Li²⁺ in an octant of a ball with a harmonic potential: local-energy bounds

In atomic units, H = −½∇² − 3/r + 0.125r² acts in the 3D continuum region r < 1.5, 0 < θ < π/2, 0 < φ < π/2, with ψ = 0 at r = 1.5 and ψ = 0 on the flat part of the boundary. Bound E, the lowest level with the angular factor sin²θ cos θ sin 2φ, from both sides. Levels are counted within that sector.

Bounds, including intermediate ones, are rounded outwards (lower ones down, upper ones up). Gaps and shortfalls come from the printed numbers.

The term 0.125r² is at least 0. Removing the wall at r = 1.5 lowers every level, to the Coulomb level n = 3 + 1 = 4, so E ≥ −3²/(2·4²) ≥ −0.2813. A share 0.16 of the kinetic energy holds −3/r above its level n = 4, −(9/32)/0.16. The other 0.84 sees the empty cavity, whose lowest level exceeds 10.85, so E ≥ 0.84·10.85 − (9/32)/0.16 ≥ 7.356. The tangent 3/r ≤ (13/8)/r² + 18/13 turns the empty cavity's Bessel order 7/2 into 3. That function's first positive zero exceeds 6.38, so E ≥ 6.38²/4.5 − 18/13 ≥ 7.660.

The angular factor is an eigenfunction of the angular Laplacian with eigenvalue −12. Put r = 1.5x and write the radial function as r³ f(x). On 0 < x < 1,
  Hf = [−64x f″ − 512f′ − (576 − 81x³)f]/(288x).
The boundary condition is f(1) = 0. If f > 0 inside, E lies between the extremes of the local energy e = Hf/f (Barta). For e to stay finite, f needs f′(0) = −(9/8)f(0) (the cusp) and f″(1) = −8f′(1).

For f = a₀ + a₁x + a₂x² + a₃x³ that means 9a₀ + 8a₁ = 0, a₀ + a₁ + a₂ + a₃ = 0 and 4a₁ + 9a₂ + 15a₃ = 0, so f = 16 − 18x − 7x² + 9x³ = (1 − x)(16 − 2x − 9x²). Then e = (2048 + 576x + 144x² − 18x³ − 81x⁴)/(512 − 64x − 288x²), which is least at x = 0 and greatest at x = 1, so 4 ≤ E ≤ 16.68125.

Degree 4 allows:
  f = (1 − x)(16 − 2x − 23x² + 12x³) = 16 − 18x − 21x² + 35x³ − 12x⁴,
  f′ = −18 − 42x + 105x² − 48x³,
  f″ = −42 + 210x − 144x²,
  288x·Hf = 34560x − 55104x² + 14928x³ + 5454x⁴ − 1701x⁵ + 2835x⁶ − 972x⁷,
  e = (11520 − 6848x − 1872x² − 54x³ − 621x⁴ + 324x⁵)/(1536 − 192x − 2208x² + 1152x³).
Expand both polynomials in x^j(1 − x)^(5 − j):
j | numerator | denominator | ratio
0 | 11520 | 1536 | 7.50
1 | 50752 | 7488 | 6.78
2 | 85936 | 12384 | 6.94
3 | 68442 | 8736 | 7.83
4 | 23863 | 2592 | 9.21
5 | 2449 | 288 | 8.50
The denominators are positive, so f has no other zero and e is a weighted mean of the ratios. Rows 1 and 4, rounded outwards, prove 6.77 ≤ E ≤ 9.21. Subdivision sharpens that to 7.08 ≤ E ≤ 8.69, with e least near x = 0.26.

Degree 9 does better:
  f = (1 − x)(600 − 75x − 925x² + 134x³ + 597x⁴ − x⁵ − 435x⁶ + 242x⁷ − 41x⁸) = 600 − 675x − 850x² + 1059x³ + 463x⁴ − 598x⁵ − 434x⁶ + 677x⁷ − 283x⁸ + 41x⁹,
  f′ = −675 − 1700x + 3177x² + 1852x³ − 2990x⁴ − 2604x⁵ + 4739x⁶ − 2264x⁷ + 369x⁸,
  f″ = −1700 + 6354x + 5556x² − 11960x³ − 13020x⁴ + 28434x⁵ − 15848x⁶ + 2952x⁷,
  288x·Hf = 1368000x − 1543680x² − 1865192x³ + 1974957x⁴ + 2442126x⁵ − 3910381x⁶ + 1820991x⁷ − 263286x⁸ − 58770x⁹ + 54837x¹⁰ − 22923x¹¹ + 3321x¹²,
  e = (1368000 − 175680x − 2040872x² − 65915x³ + 2376211x⁴ − 1534170x⁵ + 286821x⁶ + 23535x⁷ − 35235x⁸ + 19602x⁹ − 3321x¹⁰)/(172800 − 21600x − 266400x² + 38592x³ + 171936x⁴ − 288x⁵ − 125280x⁶ + 69696x⁷ − 11808x⁸).
Expand both polynomials in x^j(1 − x)^(10 − j):
j | numerator | denominator | ratio
0 | 1368000 | 172800 | 7.91667
1 | 13504320 | 1706400 | 7.91392
2 | 57938008 | 7315200 | 7.92022
3 | 141442629 | 17865792 | 7.91695
4 | 217293270 | 27456480 | 7.91410
5 | 219650369 | 27747360 | 7.91608
6 | 148235391 | 18721440 | 7.91795
7 | 66160362 | 8358336 | 7.91549
8 | 18764650 | 2371392 | 7.91293
9 | 3063936 | 387072 | 7.91567
10 | 218976 | 27648 | 7.92014
Rows 8 and 2, rounded outwards, prove 7.91292 ≤ E ≤ 7.92023. Subdivision sharpens that to 7.91539 ≤ E ≤ 7.92014, with e least near x = 0.81.

The next level in the sector is Δ ≈ 12.6 higher. Polynomials fitted to flatten e about a numerical solution's energy, checked exactly, give:
degree | lower | upper | gap/Δ | seconds
5 | 7.48 | 8.34 | 0.068 | 0.007
7 | 7.901 | 7.930 | 0.0023 | 0.02
9 | 7.91562 | 7.91611 | 3.9e-5 | 0.01
11 | 7.9158653 | 7.9158709 | 4.4e-7 | 0.02

At E ≈ 7.916 the eigenfunction's series begins 1 − 1.13x − 1.42x² + 1.76x³ + 0.815x⁴ − 1.19x⁵, and f/600 begins 1 − 1.13x − 1.42x² + 1.77x³ + 0.772x⁴ − 0.997x⁵. The printed f of degree 9 has ⟨r⟩ ≈ 1.008, against 1.008 for the eigenfunction (both uncertified). Its bounds are 3.8e-4 Δ apart, while its mean energy agrees with E to 1e-8 Δ. The comparison bounds fall short of the best upper bound by 0.65 Δ (free atom), 0.044 Δ (shared kinetic energy) and 0.020 Δ (inverse-square tangent).

The sector's lowest level of H + gr² is concave in g, with slope ⟨r²⟩. Local-energy bounds put it above 8.02118 at g = 0.1, above 7.81032 at g = −0.1 and below 7.91587 at g = 0. The two chords give 1.0531 ≤ ⟨r²⟩ ≤ 1.0555.